Random pinning in a harmonic cross-linked ladder: the zero-point energy

Atoms of mass 1 on the infinite cross-linked ladder (two legs, with both diagonals in every square) have one displacement x each. A site has 2 leg bonds, 1 rung bond and 2 diagonal bonds. A bond costs ½K(x_i − x_j)², with K = 4 (leg), 1 (rung) and 4 (diagonal), and each site has a tether 4x². Independently, with probability 1/4, each tether has its stiffness multiplied by 4.
Bound the quantum ground-state energy per atom, e, with ħ = 1.

Bounds and ranges, including those in percent, are rounded outwards (lower ends down, upper ends up). Gaps and other percentages come from the printed bounds.

Let ξ = 1 or 4 be the factor on a tether's stiffness, so that ξ_k = ⟨ξᵏ⟩ = 7/4, 19/4, 67/4, 259/4. With D the force-constant matrix in mass-weighted coordinates, e = ½ tr √D per atom. This is 2.461004 to 2.461005 if every ξ = 1, and 3.487460 to 3.487461 if every ξ = 4. It is jointly concave in the ξ's and, as a trace norm, jointly convex in their square roots. By Jensen's inequality, the uniform crystal with ξ = 7/4 gives e ≤ 2.7574, and that with ξ = 25/16 = ⟨√ξ⟩² gives e ≥ 2.6867. Raising one ξ lowers D^(−1/2), and with it the slope of e in any other, so e is also concave in the probability. Two pure domains thus give e ≥ 3/4 × 2.461004 + 1/4 × 3.487460 ≥ 2.7176.

At most μ₀ = 1 mode per atom can have ω > 0. The moments μ_k = tr Dᵏ per atom are sums over closed walks on the atoms. Staying has the weight (17 + 8ξ)/m, and stepping along a bond −K/m. Using one tether j times brings a factor ξ_j:
μ₁ = 17 + 8ξ₁ = 31
μ₂ = 354 + 272ξ₁ + 64ξ₂ = 1134
μ₃ = 8036 + 8496ξ₁ + 3264ξ₂ + 512ξ₃ = 46984
μ₄ = 195848 + 257152ξ₁ + 127616ξ₂ + 8320ξ₁² + 34816ξ₃ + 4096ξ₄ = 2125904

Now 2e sums ω over the modes, and μ_k sums ω²ᵏ. By Hölder's inequality, e ≤ ½√(μ₀μ₁) ≤ 2.7839 and e ≥ ½√(μ₁³/μ₂) ≥ 2.5627. Polynomials that are nonnegative for ω ≥ 0 and have no odd power beyond ω, summed over the modes, do better:
(ω − 5)²(ω − 7)²(ω² + 24ω + 179) = ω⁶ − 183ω⁴ + 19371ω² − 120960ω + 219275 ≥ 0, so 241920e ≤ 219275μ₀ + 19371μ₁ − 183μ₂ + μ₃, or e ≤ 2.7251.
ω(ω − 5)²(ω − 7)²(179ω³ + 4296ω² + 37081ω + 120960) = 179ω⁸ − 27717ω⁶ + 1642929ω⁴ − 56182175ω² + 148176000ω ≥ 0, so 296352000e ≥ 56182175μ₁ − 1642929μ₂ + 27717μ₃ − 179μ₄, or e ≥ 2.7004.

Such polynomials with n double roots need the moments up to μ_2n, and the best roots are Gauss nodes. The moments are exact, from an expansion in the fluctuations of ξ with the listed number of terms.
n | μ_2n/μ_(2n−1) | terms | e ≥ | e ≤ | gap/upper bound | seconds from n − 1 to n
2 | 45.2 | 21 | 2.7010 | 2.7241 | 0.85% | 0.002
3 | 49.9 | 63 | 2.7159 | 2.7201 | 0.15% | 0.003
4 | 52.0 | 164 | 2.71908 | 2.71968 | 0.022% | 0.004
5 | 53.0 | 400 | 2.719523 | 2.719632 | 0.0040% | 0.004
6 | 53.7 | 946 | 2.719603 | 2.719626 | 0.00085% | 0.005
7 | 54.2 | 2170 | 2.719620 | 2.719625 | 0.00018% | 0.01
In all, 2.719620 ≤ e ≤ 2.719625.

The random mixture lies 0.073% to 0.074% above two pure domains. At other probabilities, with n = 15:
probability | μ₁ | μ₂ | e ≥ | e ≤ | excess over domains
0.1 | 27.4 | 867.6 | 2.564641 | 2.564642 | 0.038% to 0.039%
0.5 | 37 | 1578 | 2.976785 | 2.976786 | 0.085% to 0.086%
0.75 | 43 | 2022 | 3.232680 | 3.232681 | 0.056% to 0.057%
0.9 | 46.6 | 2288.4 | 3.385674 | 3.385675 | 0.025% to 0.026%